A lower bound worked in full for cyclic CH₄B₂ with C–H at 1.9 Å, (4e, 4o)

The model geometry is planar C2v, with these bond lengths in Å: each B–C 1.58; B1–B2 1.51; C–H1, C–H2 1.09; B1–H3, B2–H4 1.19. Angles: H1–C–B1 154°, H3–B1–C 122°. From there C–H1 and C–H2 are set to 1.9 Å, the pieces moving rigidly. H is the Coulomb Hamiltonian of 4 electrons in the 4 natural orbitals of a ¹A₁ CASSCF/cc-pVDZ solution, with 8 inner orbitals (5 a₁, 1 b₁, 2 b₂) kept full.

Orbitals (C2v labels; main atomic weights):
1 (a₁): σ(C–H); H1/H2 1s 46%, C 2p 38%
2 (b₂): σ(C–H); H1/H2 1s 45%, C 2p 44%
3 (b₂): σ*(C–H); H1/H2 1s 55%, C 2p 36%
4 (a₁): σ*(C–H); H1/H2 1s 54%, C 2p 27%

With E_pq = Σ_σ a†_pσ a_qσ, and leaving out the constant energy of the nuclei and inner orbitals, H = Σ h_pq E_pq + ½ Σ (pq|rs)(E_pq E_rs − δ_qr E_ps). The integrals below, rounded to whole millihartrees (mEh), define this finite model, whose lower bounds say nothing about the continuum. Those not related to them by permutation symmetry are zero.
h₁₁ = −1489, h₂₂ = −1431, h₃₃ = −1237, h₄₄ = −1277, h₁₄ = −172, h₂₃ = 126
(11|11) = 395, (22|22) = 369, (33|33) = 390, (44|44) = 423, (11|22) = 362, (11|33) = 363, (11|44) = 400, (22|33) = 373, (22|44) = 369, (33|44) = 379
(12|12) = 81, (13|13) = 55, (14|14) = 117, (23|23) = 115, (24|24) = 66, (34|34) = 96
(11|14) = 56, (11|23) = −21, (12|13) = 46, (12|24) = −50, (12|34) = −83, (13|24) = −60, (13|34) = −56, (14|22) = 28, (14|23) = −95, (14|33) = 26, (14|44) = 47, (22|23) = −31, (23|33) = −35, (23|44) = −9, (24|34) = 61

Enclose its lowest singlet energy E by a trial state and a certificate short enough to check.

Energy bounds are rounded outwards (lower ones down, upper ones up), and floors on eigenvalues and the certificate's constant are rounded down. Gaps come from the printed energies.

The determinant Φ with occupations |2200⟩ has E₀ = 2h₁₁ + 2h₂₂ + (11|11) + (22|22) + 4(11|22) − 2(12|12) = −3790. These orthogonal functions have its spin:
E₃₂²Φ/2, with coupling to Φ (23|23) = 115, lies −2h₂₂ + 2h₃₃ − (22|22) + (33|33) − 4(11|22) + 4(11|33) + 2(12|12) − 2(13|13) = 465 above it
E₄₁²Φ/2, with coupling to Φ (14|14) = 117, lies −2h₁₁ + 2h₄₄ − (11|11) + (44|44) − 4(11|22) + 4(22|44) + 2(12|12) − 2(24|24) = 510 above it
E₃₁E₄₂Φ, with squared norm 4 and coupling to Φ 4(13|24) − 2(14|23) = −50
E₃₁²E₄₂²Φ/4, with coupling to Φ 0
On Φ and these, H − E₀ has the lower triangle [0; 115, 465; 117, 0, 510; −50, 356, 356, 2074; 0, 117, 115, −50, 899]. The coefficients 1, −0.3, −0.28, 0.11, 0.08 give E ≤ −3790 − 89.9106/1.2232 ≤ −3863.50. Full CI, which is numerically exact, gives E ≤ −3903.733, so the correlation energy E₀ − E is 113.733 mEh.

On 4 electrons, H is a sum over pairs of K = (h + h′)/3 + v, where h and h′ act on the pair's two electrons and v is their repulsion. A singlet has on average 3 singlet and 3 triplet pairs. Each costs at least K's lowest eigenvalue for its spin (the D condition). The normalized pair 11 has 2×(−1489)/3 + 395 = −597.7, and 12 has (−1489 − 1431)/3 + 362 ± 81. Here are K's blocks, as rounded lower triangles, each with a floor on its eigenvalues that was proved by exact elimination.
Singlet 11, 14, 22, 23, 33, 44: [−597.7; −1.9, −405.0; 81.0, −70.7, −585.0; 65.1, −143.0, 15.6, −401.3; 55.0, −79.2, 115.0, 9.9, −434.7; 117.0, −14.6, 66.0, 86.3, 96.0, −428.3] ≥ −701.3
Singlet 12, 13, 24, 34: [−530.3; 67.0, −490.7; −79.3, −178.0, −467.7; −155.0, −87.3, 94.0, −363.0] ≥ −658.2
Triplet 12, 13, 24, 34: [−692.3; −25.0, −600.7; −20.7, 12.0, −599.7; 35.0, −24.7, −28.0, −555.0] ≥ −705.8
Triplet 14, 23: [−639.0; −23.0, −631.3] ≥ −658.5
So E ≥ −3×701.3 − 3×705.8 = −4221.3, a gap of 279% of the correlation energy.

Holes give the Q condition. The full shell has the Fock elements F₁₁ = −1489 + 395 + 2×362 − 81 + 2×363 − 55 + 2×400 − 117 = 903, F₂₂ = −1431 + 369 + 2×362 − 81 + 2×373 − 115 + 2×369 − 66 = 884, F₃₃ = −1237 + 390 + 2×363 − 55 + 2×373 − 115 + 2×379 − 96 = 1117, F₄₄ = −1277 + 423 + 2×400 − 117 + 2×369 − 66 + 2×379 − 96 = 1163, F₁₄ = 145 and F₂₃ = −107, and the energy tr(h + F) = −1367. Its 4 holes have −F for h and the same repulsion, and form 3 singlet and 3 triplet pairs.
Singlet 11, 14, 22, 23, 33, 44: [−207.0; 10.8, −171.7; 81.0, −70.7, −220.3; 65.1, −143.0, 6.6, −179.0; 55.0, −79.2, 115.0, 0.9, −354.7; 117.0, −1.9, 66.0, 86.3, 96.0, −352.3] ≥ −491.0
Singlet 12, 13, 24, 34: [−152.7; 60.7, −255.3; −70.3, −178.0, −247.3; −155.0, −78.3, 87.7, −285.0] ≥ −429.7
Triplet 12, 13, 24, 34: [−314.7; −31.3, −365.3; −29.7, 12.0, −379.3; 35.0, −33.7, −34.3, −477.0] ≥ −496.4
Triplet 14, 23: [−405.7; −23.0, −409.0] ≥ −430.5
So E ≥ −1367 − 3×491.0 − 3×496.4 = −4329.2, a gap of 374%.

Subtracting squares first does better. Let γ_pq = ⟨E_pq⟩ and Γ_pq,rs = Σ_στ ⟨a†_pσ a†_qτ a_sτ a_rσ⟩ = Γ_qp,sr = Γ_rs,pq in a real state, so that ⟨H⟩ = Σ h_pq γ_pq + ½ Σ (pr|qs) Γ_pq,rs. ‖B‖² is ⟨B†B⟩ summed over any spin components, P†_pq = a†_p↑a†_q↓ + a†_q↑a†_p↓ (one term if p = q), and σ_pq = a†_p σ a_q with Pauli's matrices.
s₁ = ‖P†₁₂ − 0.54P†₂₄ + 0.52P†₁₃ − 0.36P†₃₄‖² = 3.3832 − 1.2704γ₁₁ − 1.2916γ₂₂ − 0.4γ₃₃ − 0.4212γ₄₄ + 1.4544γ₁₄ − 1.4288γ₂₃ + Γ₁₂,₁₂ + Γ₁₂,₂₁ + 0.2704Γ₁₃,₁₃ + 0.2704Γ₁₃,₃₁ + 0.2916Γ₂₄,₂₄ + 0.2916Γ₂₄,₄₂ + 0.1296Γ₃₄,₃₄ + 0.1296Γ₃₄,₄₃ + 1.04Γ₁₂,₁₃ − 1.08Γ₁₂,₂₄ + 1.04Γ₁₂,₃₁ − 0.72Γ₁₂,₃₄ − 1.08Γ₁₂,₄₂ − 0.72Γ₁₂,₄₃ − 0.5616Γ₁₃,₂₄ − 0.3744Γ₁₃,₃₄ − 0.5616Γ₁₃,₄₂ − 0.3744Γ₁₃,₄₃ + 0.3888Γ₂₄,₃₄ + 0.3888Γ₂₄,₄₃
s₂ = ‖P†₁₁ + 0.93P†₂₂ + 0.34P†₄₄ + 0.29P†₃₃‖² = 2.0646 − γ₁₁ − 0.8649γ₂₂ − 0.0841γ₃₃ − 0.1156γ₄₄ + 0.5Γ₁₁,₁₁ + 0.43245Γ₂₂,₂₂ + 0.04205Γ₃₃,₃₃ + 0.0578Γ₄₄,₄₄ + 0.93Γ₁₁,₂₂ + 0.29Γ₁₁,₃₃ + 0.34Γ₁₁,₄₄ + 0.2697Γ₂₂,₃₃ + 0.3162Γ₂₂,₄₄ + 0.0986Γ₃₃,₄₄
s₃ = ‖E₂₃ − 0.89E₁₄ + 0.42E₃₂ − 0.41E₄₁‖² = 0.1681γ₁₁ + 0.1764γ₂₂ + γ₃₃ + 0.7921γ₄₄ + 0.9602Γ₁₄,₄₁ + 1.1764Γ₂₃,₃₂ + 0.7298Γ₁₁,₄₄ − 1.5676Γ₁₂,₄₃ − 2.1244Γ₁₃,₄₂ + 0.84Γ₂₂,₃₃
s₄ = ‖P†₁₄ − 0.61P†₂₂ − 0.6P†₂₃ − 0.17P†₃₃‖² = 3.121 − γ₁₁ − 0.7321γ₂₂ − 0.3889γ₃₃ − γ₄₄ − 0.936γ₂₃ + Γ₁₄,₁₄ + Γ₁₄,₄₁ + 0.18605Γ₂₂,₂₂ + 0.36Γ₂₃,₂₃ + 0.36Γ₂₃,₃₂ + 0.01445Γ₃₃,₃₃ − 1.22Γ₁₄,₂₂ − 1.2Γ₁₄,₂₃ − 1.2Γ₁₄,₃₂ − 0.34Γ₁₄,₃₃ + 0.732Γ₂₂,₂₃ + 0.1037Γ₂₂,₃₃ + 0.204Γ₂₃,₃₃
s₅ = ‖P†₂₃ − 0.89P†₁₄ + 0.79P†₁₁ + 0.22P†₄₄‖² = 4.2567 − 1.4162γ₁₁ − γ₂₂ − γ₃₃ − 0.8405γ₄₄ + 1.7978γ₁₄ + 0.31205Γ₁₁,₁₁ + 0.7921Γ₁₄,₁₄ + 0.7921Γ₁₄,₄₁ + Γ₂₃,₂₃ + Γ₂₃,₃₂ + 0.0242Γ₄₄,₄₄ − 1.4062Γ₁₁,₁₄ + 1.58Γ₁₁,₂₃ + 0.1738Γ₁₁,₄₄ − 1.78Γ₁₄,₂₃ − 1.78Γ₁₄,₃₂ − 0.3916Γ₁₄,₄₄ + 0.44Γ₂₃,₄₄
s₆ = ‖E₃₄ − 0.89E₂₁ − 0.84E₁₃ + 0.22E₄₃‖² = 0.7921γ₁₁ + 0.754γ₃₃ + γ₄₄ + 0.7921Γ₁₂,₂₁ + 0.7056Γ₁₃,₃₁ + 1.0484Γ₃₄,₄₃ + 1.4952Γ₁₁,₂₃ − 1.78Γ₁₃,₂₄ − 0.3696Γ₁₃,₃₄ − 0.3916Γ₁₄,₂₃ − 1.68Γ₁₄,₃₃ + 0.44Γ₃₃,₄₄
s₇ = ‖E₂₄ − 0.46E₁₃ − 0.18E₃₁ + 0.16E₄₂‖² = 0.0324γ₁₁ + 0.0256γ₂₂ + 0.2116γ₃₃ + γ₄₄ + 0.244Γ₁₃,₃₁ + 1.0256Γ₂₄,₄₂ + 0.1656Γ₁₁,₃₃ − 0.5072Γ₁₂,₃₄ − 0.9776Γ₁₄,₃₂ + 0.32Γ₂₂,₄₄
s₈ = ‖σ₁₄ − 0.87σ₂₃ − 0.39σ₄₁ + 0.37σ₃₂‖² = 0.4563γ₁₁ + 0.4107γ₂₂ + 2.2707γ₃₃ + 3γ₄₄ − 2.3042Γ₁₄,₁₄ − 1.1521Γ₁₄,₄₁ − 1.7876Γ₂₃,₂₃ − 0.8938Γ₂₃,₃₂ + 2.34Γ₁₁,₄₄ − 2.8372Γ₁₂,₃₄ − 1.4186Γ₁₂,₄₃ + 4.0572Γ₁₃,₂₄ + 2.0286Γ₁₃,₄₂ + 1.9314Γ₂₂,₃₃
s₉ = ‖E₁₃ + 0.63E₃₄ − 0.58E₄₃ − 0.37E₂₁‖² = 0.1369γ₁₁ + 1.3364γ₃₃ + 0.3969γ₄₄ + 0.1369Γ₁₂,₂₁ + Γ₁₃,₃₁ + 0.7333Γ₃₄,₄₃ − 0.74Γ₁₁,₂₃ − 0.4662Γ₁₃,₂₄ − 1.16Γ₁₃,₃₄ + 0.4292Γ₁₄,₂₃ + 1.26Γ₁₄,₃₃ − 0.7308Γ₃₃,₄₄
s₁₀ = ‖E₁₃ + 0.48E₂₄ − 0.11E₄₂ − 0.02E₃₁‖² = 0.0004γ₁₁ + 0.0121γ₂₂ + γ₃₃ + 0.2304γ₄₄ + 1.0004Γ₁₃,₃₁ + 0.2425Γ₂₄,₄₂ − 0.04Γ₁₁,₃₃ − 0.2392Γ₁₂,₃₄ + 0.9644Γ₁₄,₃₂ − 0.1056Γ₂₂,₄₄

In ⟨H⟩ − 62.5s₁ − 74.9s₂ − 57.6s₃ − 64.7s₄ − 18s₅ − 23s₆ − 29s₇ − 4s₈ − 4s₉ − 3s₁₀, these coefficients change:
constant: −3.3832×62.5 − 2.0646×74.9 − 3.121×64.7 − 4.2567×18 ≥ −644.64
γ₁₁: −1489 + 1.2704×62.5 + 74.9 − 0.1681×57.6 + 64.7 + 1.4162×18 − 0.7921×23 − 0.0324×29 − 0.4563×4 − 0.1369×4 − 0.0004×3 ≈ −1275.72
γ₂₂: −1431 + 1.2916×62.5 + 0.8649×74.9 − 0.1764×57.6 + 0.7321×64.7 + 18 − 0.0256×29 − 0.4107×4 − 0.0121×3 ≈ −1232.71
γ₃₃: −1237 + 0.4×62.5 + 0.0841×74.9 − 57.6 + 0.3889×64.7 + 18 − 0.754×23 − 0.2116×29 − 2.2707×4 − 1.3364×4 − 3 ≈ −1261.05
γ₄₄: −1277 + 0.4212×62.5 + 0.1156×74.9 − 0.7921×57.6 + 64.7 + 0.8405×18 − 23 − 29 − 3×4 − 0.3969×4 − 0.2304×3 ≈ −1274.09
γ₁₄: −344 − 1.4544×62.5 − 1.7978×18 ≈ −467.26
γ₂₃: 252 + 1.4288×62.5 + 0.936×64.7 ≈ 401.86
Γ₁₁,₁₁: 197.5 − 0.5×74.9 − 0.31205×18 ≈ 154.43
Γ₁₂,₁₂: 362 − 62.5 = 299.5
Γ₁₂,₂₁: 81 − 62.5 − 0.7921×23 − 0.1369×4 ≈ −0.27
Γ₁₃,₁₃: 363 − 0.2704×62.5 = 346.1
Γ₁₃,₃₁: 55 − 0.2704×62.5 − 0.7056×23 − 0.244×29 − 4 − 1.0004×3 ≈ 7.79
Γ₁₄,₁₄: 400 − 64.7 − 0.7921×18 + 2.3042×4 ≈ 330.26
Γ₁₄,₄₁: 117 − 0.9602×57.6 − 64.7 − 0.7921×18 + 1.1521×4 ≈ −12.66
Γ₂₂,₂₂: 184.5 − 0.43245×74.9 − 0.18605×64.7 ≈ 140.07
Γ₂₃,₂₃: 373 − 0.36×64.7 − 18 + 1.7876×4 ≈ 338.86
Γ₂₃,₃₂: 115 − 1.1764×57.6 − 0.36×64.7 − 18 + 0.8938×4 ≈ 9.52
Γ₂₄,₂₄: 369 − 0.2916×62.5 ≈ 350.78
Γ₂₄,₄₂: 66 − 0.2916×62.5 − 1.0256×29 − 0.2425×3 ≈ 17.31
Γ₃₃,₃₃: 195 − 0.04205×74.9 − 0.01445×64.7 ≈ 190.92
Γ₃₄,₃₄: 379 − 0.1296×62.5 = 370.9
Γ₃₄,₄₃: 96 − 0.1296×62.5 − 1.0484×23 − 0.7333×4 ≈ 60.85
Γ₄₄,₄₄: 211.5 − 0.0578×74.9 − 0.0242×18 ≈ 206.74
Γ₁₁,₁₄: 112 + 1.4062×18 ≈ 137.31
Γ₁₁,₂₂: 81 − 0.93×74.9 ≈ 11.34
Γ₁₁,₂₃: 92 − 1.58×18 − 1.4952×23 + 0.74×4 ≈ 32.13
Γ₁₁,₃₃: 55 − 0.29×74.9 − 0.1656×29 + 0.04×3 ≈ 28.6
Γ₁₁,₄₄: 117 − 0.34×74.9 − 0.7298×57.6 − 0.1738×18 − 2.34×4 ≈ 37.01
Γ₁₂,₁₃: −42 − 1.04×62.5 = −107
Γ₁₂,₂₄: −100 + 1.08×62.5 = −32.5
Γ₁₂,₃₁: 92 − 1.04×62.5 = 27
Γ₁₂,₃₄: −120 + 0.72×62.5 + 0.5072×29 + 2.8372×4 + 0.2392×3 ≈ −48.22
Γ₁₂,₄₂: 56 + 1.08×62.5 = 123.5
Γ₁₂,₄₃: −190 + 0.72×62.5 + 1.5676×57.6 + 1.4186×4 ≈ −49.03
Γ₁₃,₂₄: −166 + 0.5616×62.5 + 1.78×23 − 4.0572×4 + 0.4662×4 ≈ −104.32
Γ₁₃,₃₄: −112 + 0.3744×62.5 + 0.3696×23 + 1.16×4 ≈ −75.46
Γ₁₃,₄₂: −190 + 0.5616×62.5 + 2.1244×57.6 − 2.0286×4 ≈ −40.65
Γ₁₃,₄₃: 52 + 0.3744×62.5 = 75.4
Γ₁₄,₂₂: −100 + 1.22×64.7 ≈ −21.07
Γ₁₄,₂₃: −166 + 1.2×64.7 + 1.78×18 + 0.3916×23 − 0.4292×4 = −49.03
Γ₁₄,₃₂: −120 + 1.2×64.7 + 1.78×18 + 0.9776×29 − 0.9644×3 ≈ 15.14
Γ₁₄,₃₃: −112 + 0.34×64.7 + 1.68×23 − 1.26×4 ≈ −56.4
Γ₁₄,₄₄: 94 + 0.3916×18 ≈ 101.05
Γ₂₂,₂₃: −62 − 0.732×64.7 ≈ −109.36
Γ₂₂,₃₃: 115 − 0.2697×74.9 − 0.84×57.6 − 0.1037×64.7 − 1.9314×4 ≈ 31.98
Γ₂₂,₄₄: 66 − 0.3162×74.9 − 0.32×29 + 0.1056×3 ≈ 33.35
Γ₂₃,₃₃: −70 − 0.204×64.7 ≈ −83.2
Γ₂₃,₄₄: 122 − 0.44×18 = 114.08
Γ₂₄,₃₄: −18 − 0.3888×62.5 = −42.3
Γ₂₄,₄₃: 122 − 0.3888×62.5 = 97.7
Γ₃₃,₄₄: 96 − 0.0986×74.9 − 0.44×23 + 0.7308×4 ≈ 81.42
Sharing each, unrounded, among its equal moments gives new integrals, and a new K.
Singlet 11, 14, 22, 23, 33, 44: [−541.62; −13.04, −532.34; 11.34, −14.90, −541.66; 22.72, −16.95, 17.39, −482.87; 28.60, −39.88, 31.98, 35.89, −458.87; 37.01, −38.68, 33.35, 80.67, 81.42, −435.92] ≥ −553.84
Singlet 12, 13, 24, 34: [−536.91; 26.98, −491.70; −32.38, −72.49, −467.52; −48.63, −77.91, 94.68, −413.29] ≥ −553.85
Triplet 12, 13, 24, 34: [−536.38; −0.02, −507.28; −0.12, −31.84, −502.13; 0.40, 2.45, −3.02, −535.00] ≥ −536.70
Triplet 14, 23: [−507.02; −32.08, −501.92] ≥ −536.66
So E ≥ −644.64 − 3×553.85 − 3×536.70 = −3916.29, a gap of 11%, and with the short trial state −3916.29 ≤ E ≤ −3863.50.

What each square buys, with the weights optimized afresh each time:
square | E ≥ with those up to it | E ≥ with all but it
s₁ | −4100.3 | −4039.4
s₂ | −4029.8 | −4031.0
s₃ | −3973.9 | −4014.9
s₄ | −3944.9 | −3956.0
s₅ | −3933.3 | −3931.6
s₆ | −3926.9 | −3932.5
s₇ | −3921.4 | −3922.9
s₈ | −3916.5 | −3921.4
s₉ | −3915.4 | −3916.4
s₁₀ | −3914.7 | −3915.4

A semidefinite program over all squares of aa, a†a† and a†a (DQG) certifies −3907.24 (a gap of 3.1%, in 0.02 s). Adding T1 and T2′, the sums of two squares of cubic operators whose three-electron terms cancel, gives −3903.824 (a gap of 0.080%, in 0.04 s).